A Lovász matrix for the Majorana–Hubbard model on a triangle with three tails

The γᵢ are Hermitian, with γᵢγⱼ + γⱼγᵢ = 2δᵢⱼ, and act on 8 states, of both fermion parities. A string is a Hermitian product such as iγ₁γ₂, and squares to 1. Enclose the lowest eigenvalue E₀ of
  (a) H = 2iγ₁γ₂ + 2iγ₁γ₃ − iγ₁γ₄ + 2iγ₂γ₃ + 2iγ₂γ₅ + 2iγ₃γ₆ + 2γ₁γ₂γ₃γ₆
  (b) H = 3iγ₁γ₂ + 3iγ₁γ₃ + iγ₁γ₄ + 3iγ₂γ₃ + iγ₂γ₅ + iγ₃γ₆ − 2γ₁γ₂γ₃γ₅

Bounds are rounded outwards (lower ones down, upper ones up). Percentages come from the rounded numbers as printed.

(a) These terms anticommute:
  iγ₁γ₂ with iγ₁γ₃, iγ₁γ₄, iγ₂γ₃, iγ₂γ₅
  iγ₁γ₃ with iγ₁γ₄, iγ₂γ₃, iγ₃γ₆
  iγ₁γ₄ with γ₁γ₂γ₃γ₆
  iγ₂γ₃ with iγ₂γ₅, iγ₃γ₆
  iγ₂γ₅ with γ₁γ₂γ₃γ₆
On any set of mutually anticommuting strings P, Σ⟨P⟩² ≤ 1, because the operator Σ⟨P⟩P has the mean Σ⟨P⟩² and squares to that same number. These inequalities can be added with weights. The weighted sets
  3 × {iγ₁γ₂, iγ₁γ₃, iγ₁γ₄}
  3 × {iγ₁γ₂, iγ₂γ₃, iγ₂γ₅}
  6 × {iγ₁γ₃, iγ₂γ₃, iγ₃γ₆}
  1 × {iγ₁γ₄, γ₁γ₂γ₃γ₆}
  4 × {iγ₂γ₅, γ₁γ₂γ₃γ₆}
add up to 6⟨iγ₁γ₂⟩² + 9⟨iγ₁γ₃⟩² + 4⟨iγ₁γ₄⟩² + 9⟨iγ₂γ₃⟩² + 7⟨iγ₂γ₅⟩² + 6⟨iγ₃γ₆⟩² + 5⟨γ₁γ₂γ₃γ₆⟩² ≤ 17. By Cauchy–Schwarz, with each squared coupling divided by its coefficient in that sum,
  ⟨H⟩² ≤ 17·(4/6 + 4/9 + 1/4 + 4/9 + 4/7 + 4/6 + 4/5) = 82331/1260,
so E₀ ≥ −8.0835.

The strings iγ₂γ₃, iγ₂γ₅, γ₁γ₂γ₃γ₆, iγ₁γ₄, iγ₁γ₃ form an odd cycle in which only neighbours anticommute, so such sets need not be optimal. Write H = Σ hₖPₖ, in the order of H's terms. For a real symmetric N ⪰ 0, the operator Σ NₖₗPₖPₗ is a sum of squares, and the entries of anticommuting pairs drop out of it. With Nₖₗ = −4hₖhₗ for commuting pairs, take N =
  [28, 2, −2, 5, 3, −16, −16]
  [2, 14, −3, 5, −16, 14, −16]
  [−2, −3, 13, 8, 8, 8, −6]
  [5, 5, 8, 10, −1, 10, −16]
  [3, −16, 8, −1, 22, −16, 12]
  [−16, 14, 8, 10, −16, 35, −16]
  [−16, −16, −6, −16, 12, −16, 35]
It is positive semidefinite, since
  xᵀNx = (1/10)(5x₁ + 5x₂ + 8x₃ + 10x₄ − x₅ + 10x₆ − 16x₇)² + (1/25)(−21x₁ + 9x₂ − 15x₅ + 25x₆)² + (1/165)(−30x₁ − 35x₂ + 33x₃ + 44x₅ + 34x₇)² + (1/1050)(−33x₁ − 23x₂ + 35x₅ + 40x₇)² + (1/128975)(−216x₁ + 34x₂ + 335x₇)² + (1/906175)(51x₁ + 541x₂)² + (543/541)x₁².
All cross terms cancel in 4H² + Σ NₖₗPₖPₗ = 4·25 + 157. So H² ≤ 257/4 and E₀ ≥ −√257/2 ≥ −8.0157.

For an upper bound, start from the state with iγ₁γ₄ = 1, iγ₂γ₅ = iγ₃γ₆ = −1. With c = cos θ and s = sin θ, U = exp(iθG/2) has U†PU = cP + i·sPG if P anticommutes with G. Apply U in turn for
  G = iγ₁γ₅, c₁ = 3/5, s₁ = 4/5
  G = iγ₁γ₆, c₂ = 12/13, s₂ = 5/13
  G = iγ₂γ₆, c₃ = 12/13, s₃ = 5/13
Only products of the fixed strings have nonzero means in the starting state, so ⟨iγ₁γ₂⟩ = −s₁c₂c₃ = −576/845, ⟨iγ₁γ₃⟩ = −s₂ = −5/13, ⟨iγ₁γ₄⟩ = c₁c₂ = 36/65, ⟨iγ₂γ₃⟩ = −c₂s₃ = −60/169, ⟨iγ₂γ₅⟩ = −c₁c₃ = −36/65, ⟨iγ₃γ₆⟩ = −c₂c₃ = −144/169, ⟨γ₁γ₂γ₃γ₆⟩ = −s₁ = −4/5. This gives ⟨H⟩ = 2·(−576/845) + 2·(−5/13) − 36/65 + 2·(−60/169) + 2·(−36/65) + 2·(−144/169) + 2·(−4/5) = −6598/845 ≤ −7.8082.

Hence −8.0157 ≤ E₀ ≤ −7.8082, a gap of 2.7% of the trial energy's depth below the spectrum's mean (at 0). Numerically (uncertified) E₀ ≈ −7.8236, so the lower bound has 93% of the slack.

(b) These terms anticommute:
  iγ₁γ₂ with iγ₁γ₃, iγ₁γ₄, iγ₂γ₃, iγ₂γ₅
  iγ₁γ₃ with iγ₁γ₄, iγ₂γ₃, iγ₃γ₆
  iγ₁γ₄ with γ₁γ₂γ₃γ₅
  iγ₂γ₃ with iγ₂γ₅, iγ₃γ₆
  iγ₃γ₆ with γ₁γ₂γ₃γ₅
The weighted sets
  8 × {iγ₁γ₂, iγ₁γ₃, iγ₂γ₃}
  2 × {iγ₁γ₂, iγ₁γ₃, iγ₁γ₄}
  4 × {iγ₁γ₂, iγ₂γ₃, iγ₂γ₅}
  3 × {iγ₁γ₄, γ₁γ₂γ₃γ₅}
  2 × {iγ₁γ₃, iγ₂γ₃, iγ₃γ₆}
  3 × {iγ₃γ₆, γ₁γ₂γ₃γ₅}
add up to 14⟨iγ₁γ₂⟩² + 12⟨iγ₁γ₃⟩² + 5⟨iγ₁γ₄⟩² + 14⟨iγ₂γ₃⟩² + 4⟨iγ₂γ₅⟩² + 5⟨iγ₃γ₆⟩² + 6⟨γ₁γ₂γ₃γ₅⟩² ≤ 22. By Cauchy–Schwarz,
  ⟨H⟩² ≤ 22·(9/14 + 9/12 + 1/5 + 9/14 + 1/4 + 1/5 + 4/6) = 7744/105,
so E₀ ≥ −8.5880.

The strings iγ₁γ₄, iγ₁γ₂, iγ₂γ₃, iγ₃γ₆, γ₁γ₂γ₃γ₅ form an odd cycle in which only neighbours anticommute, so such sets need not be optimal. With Nₖₗ = −5hₖhₗ for commuting pairs, take N =
  [22, 16, −2, 13, 7, −15, 30]
  [16, 37, −6, 15, −15, −7, 30]
  [−2, −6, 14, −15, −5, −5, −15]
  [13, 15, −15, 22, 7, −2, 30]
  [7, −15, −5, 7, 24, −5, 10]
  [−15, −7, −5, −2, −5, 14, −15]
  [30, 30, −15, 30, 10, −15, 53]
It is positive semidefinite, since
  xᵀNx = (1/14)(−2x₁ − 6x₂ + 14x₃ − 15x₄ − 5x₅ − 5x₆ − 15x₇)² + (1/1162)(152x₁ + 120x₂ + 83x₄ + 23x₅ − 103x₆ + 195x₇)² + (1/12616)(152x₁ − 46x₂ + 272x₅ − 186x₆ + 195x₇)² + (1/1976)(62x₂ − 56x₅ + 26x₆ − 15x₇)² + (2/91)(30x₂ − 25x₅ + 7x₇)² + (1/7)(x₂ − 2x₅)².
All cross terms cancel in 5H² + Σ NₖₗPₖPₗ = 5·34 + 186. So H² ≤ 356/5 and E₀ ≥ −8.4381.

For an upper bound, start from the uniform mixture with iγ₁γ₃ = iγ₂γ₅ = −1. Apply U in turn for
  G = iγ₂γ₃, c₁ = 4/5, s₁ = −3/5
  G = iγ₁γ₂, c₂ = 4/5, s₂ = 3/5
  G = γ₁γ₂γ₅γ₆, c₃ = 40/41, s₃ = −9/41
Then ⟨iγ₁γ₂⟩ = s₁ = −3/5, ⟨iγ₁γ₃⟩ = −c₁c₂c₃ = −128/205, ⟨iγ₁γ₄⟩ = 0, ⟨iγ₂γ₃⟩ = −c₁s₂c₃ = −96/205, ⟨iγ₂γ₅⟩ = −c₁c₂ = −16/25, ⟨iγ₃γ₆⟩ = s₃ = −9/41, ⟨γ₁γ₂γ₃γ₅⟩ = c₃ = 40/41. This gives ⟨H⟩ = 3·(−3/5) + 3·(−128/205) + 3·(−96/205) − 16/25 − 9/41 − 2·(40/41) = −8086/1025 ≤ −7.8887.

Hence −8.4381 ≤ E₀ ≤ −7.8887, a gap of 7.0% of the trial energy's depth below the spectrum's mean (at 0). Numerically E₀ ≈ −8.1710, so the upper bound has 51% of the slack.